Quantum bond vibrations in the cation of [4]radialene, C₈H₈⁺

In a Su–Schrieffer–Heeger model without Coulomb terms, 7 π electrons in all, each of spin ½, move on 8 carbon atoms, bonded along 1–2–3–4, 2–7–8, 3–5–6, 5–7. The one-electron matrix h has −t on each of the 8 bonds, and each t is the coordinate of its own untruncated oscillator, with the potential (t − 1)²/κ and the quantum ω. In units of an unstrained bond's hopping, κ = 0.6 and ω = 0.05. Enclose the ground energy E, counted from the free oscillators' zero-point energy.

Bounds are rounded outwards (lower ones down, upper ones up), and both terms of a bond's energy are rounded so as to lower it. The tables' gaps come from the printed numbers.

At t = 1, det(x + h) = (x − 1)²(x + 1)²(x² − 2x − 1)(x² + 2x − 1). The occupied Hückel levels are −2.414, −1.000, −1.000, −0.414, the last singly, which before rounding give −9.243. A Lewis structure that doubles 1–2, 3–4, 5–6, at t = 1.6, gives E ≤ −3·2.6 = −7.8.

At any geometry the electrons' energy is at least −tr|X| − μ, with X = h − μ, and tr|X| ≤ tr(A + XA⁻¹X)/2 for every matrix A > 0. That is quadratic in the t's, so H lies above a set of softened harmonic oscillators. For μ = 0 and a diagonal A, each atom adds −A/2. A bond gains −ct², with c the mean of 1/A on its two atoms, and its ground energy is −c/(1 − κc) + (ω/2)(√(1 − κc) − 1).
A = 2, as in McClelland's bound, gives E ≥ −8·1 − 8(0.7143 + 0.0041) = −13.7472. Better, take A = 1.5 on the four atoms with one bond and 2.4 on the four atoms with three bonds:
four bonds of type 1–3: c = 13/24, 1 − κc = 27/40, energy −0.8025 − 0.0045
four bonds of type 3–3: c = 5/12, 1 − κc = 3/4, energy −0.5556 − 0.0034
So E ≥ −(4·1.5 + 4·2.4)/2 − 4·0.807 − 4·0.559 = −13.264.

From above, relaxing the bonds to t = 1 + κp, with p the bond order, moves the levels to −3.13, −1.47, −1.47, −0.69, at an elastic cost of 1.812. From the unrounded levels, that determinant gives E ≤ −11.035, and mixing in states with one phonon and one electron–hole pair gives E ≤ −11.049 (20 ms). The tables give upper minus lower bound relative to the upper bound's gain over Hückel, here 1.806. The choice A = |X|, with μ at the Fermi level, makes the inequality exact at one geometry, but here μ lies on the half-filled level, so |X| is singular. The first two rows are worked above, and the last bound is a separate certificate with a full matrix A.
A | E ≥ | gap
a number | −13.7472 | 149%
by number of bonds | −13.264 | 123%
optimized (30 ms) | −11.219 | 9.4%

The optimized A leaves frequencies of 0.19, 0.34, 0.34, 0.49, 0.70, 0.79, 0.79, 0.84 times ω. Against the determinant it loses 0.184, 52% of that in the potential's minimum and 48% in zero-point energy, while the phonon admixture gains 0.014. Uncertified:
bonds | relaxed t | mean t in the lower bound
1–2, 3–4, 5–6, 7–8 | 1.47 | 1.47
2–3, 2–7, 3–5, 5–7 | 1.22 | 1.22

one change | range of relaxed t | E ≥, optimized A | E ≤ | gap
ω = 0.03 | as above | −11.182 | −11.044 | 7.7%
ω = 0.3 | as above | −11.567 | −11.106 | 25%
ω = 0.5 | as above | −11.792 | −11.143 | 34%
ω = 1 | as above | −12.281 | −11.214 | 54%
κ = 0.1 | 1.04 to 1.08 | −9.591 | −9.541 | 17%
κ = 0.2 | 1.08 to 1.15 | −9.917 | −9.841 | 13%
κ = 0.3 | 1.11 to 1.23 | −10.241 | −10.142 | 11%
κ = 1.2 | 1.41 to 1.97 | −13.225 | −12.883 | 9.4%
κ = 1.5 | 1.50 to 2.22 | −14.256 | −13.807 | 9.8%